The transverse-field Ising model on a 13-site fragment of the face-centred cubic lattice, at Γ = 1

With Pauli matrices on 13 sites, H = C − Γ Σ Xᵢ and C = Σ J ZᵢZⱼ over 18 bonds:
J = 2 on 4–6, 5–7, 7–9, 8–10
J = 1 on 1–3, 2–3, 5–8, 6–9, 11–12, 11–13
J = −1 on 1–4, 2–4, 3–4, 4–9, 5–10, 10–11, 10–12, 10–13
Bound the lowest energy E₀.

Bounds are rounded outwards (lower ones down, upper ones up), and the values g(b) are rounded down before they are summed. Errors come from the printed bounds.

C is least, −18, in 2 configurations, such as {3,6,7,8,11} down, which frustrates 3–4, 10–11. So −18 − 13×1 = −31 ≤ E₀ ≤ −18. Give each site half of its bonds' energy, of size at most ½Σ|J|. Xᵢ anticommutes with that, so E₀ ≥ −4×√(1² + 1²) − 4×√(1² + 1.5²) − 3×√(1² + 2²) − 2×√(1² + 3²) ≥ −25.901. That ignores frustration. Sharing out only 0.85C, and bounding the rest by C's minimum, E₀ ≥ −0.15×18 − 4×√(1² + 0.85²) − 4×√(1² + 1.275²) − 3×√(1² + 1.7²) − 2×√(1² + 2.55²) ≥ −25.827.

No off-diagonal element is positive, so E₀ ≥ min Hψ/ψ over configurations, for any ψ > 0 (Barta). Take ψ = r^(C/2) with r = 0.71. If flipping site i raises C by 2bᵢ, then Hψ/ψ = Σ g(bᵢ) with g(b) = −b/2 − 0.71ᵇ, which is at least −3.129 at b = 6, −2.255 at 4, −1.858 at 3, −1.505 at 2, −1.21 at 1, −1 at 0, −0.909 at −1, −0.984 at −2, −1.294 at −3, −1.936 at −4, −4.807 at −6. The worst configuration at 9 of the 19 values of C:
C | configurations | down spins of the worst | Hψ/ψ
−18 | 2 | {3,6,7,8,11} | 5g(4) + 2g(3) + 4g(2) + 2g(1) ≥ −23.431
−16 | 16 | {3,6,7,8} | g(6) + 4g(4) + 2g(3) + 2g(2) + g(1) + 2g(0) + g(−1) ≥ −22.994
−14 | 48 | {6,7,8} | 2g(6) + 3g(4) + 2g(3) + 4g(0) + 2g(−1) ≥ −22.557
−6 | 632 | {1,4,6,7,8} | g(6) + 2g(4) + g(3) + 2g(2) + 2g(0) + 3g(−1) + g(−2) + g(−4) ≥ −20.154
−4 | 936 | {3,6,7,8,10} | 3g(4) + g(3) + 3g(2) + g(1) + g(−1) + 2g(−2) + g(−3) + g(−6) ≥ −23.326
0 | 1160 | {1,3,6,7,8,10} | 2g(4) + g(3) + 3g(2) + 2g(−1) + 3g(−2) + g(−3) + g(−6) ≥ −21.754
6 | 664 | {4,6,8} | g(6) + g(3) + 3g(0) + 2g(−1) + 3g(−2) + g(−3) + g(−4) + g(−6) ≥ −20.794
10 | 200 | {4,6,7,8,10} | g(4) + 2g(2) + 2g(−1) + 4g(−2) + 2g(−3) + 2g(−6) ≥ −23.221
18 | 8 | {4,6,8,10} | 2g(−1) + 6g(−2) + 2g(−3) + g(−4) + 2g(−6) ≥ −21.86
The other 10 values of C give at least −22.889, so Barta's bound is E₀ ≥ −23.431.

The eigenvector certifies −21.20736 ≤ E₀ ≤ −21.20735. It has mean X ≈ 0.50, and weight ≈ 0.27 on the 2 minima of C. Optimized Barta and Rayleigh bounds, with sizes counted after symmetry, and errors from that upper end relative to the 3.20735 that it gains below −18:
  log ψ ∝ C (1 parameter): −23.404 (68%) and −20.393 (25%)
  a weight per bond (7 parameters): −22.460 (39%) and −20.702 (16%)
  + ZᵢZⱼ at distance 2 (15 parameters, 0.3 s): −21.601 (12%) and −21.033 (5.4%)
  + all ZᵢZⱼ (31 parameters, 0.2 s): −21.484 (8.6%) and −21.151 (1.8%)
  + any function of each bᵢ (37 parameters, 0.8 s): −21.349 (4.4%) and −21.170 (1.2%)
Minimizing ⟨H⟩ subject only to ⟨O†O⟩ ≥ 0 needs no enumeration. It gives −21.675 (15%; 99 moments) with O spanned by 1 and single Paulis, −21.675 (15%; 201 moments) with bond ZZ too and −21.226 (0.58%; 1213 moments, 2 s) with all bond strings.

The two simple lower bounds at other fields, each retuned, with wC shared out among the sites and the rest bounded by C's minimum:
Γ | w | anticommutation ≥ | r | Barta ≥ | E₀ ≤
0.25 | 0.2 | −19.96 | 0.54 | −18.75 | −18.18
3 | 1 | −45.37 | 0.8572 | −44.02 | −41.58
10 | 1 | −132.13 | 0.9515 | −131.68 | −130.75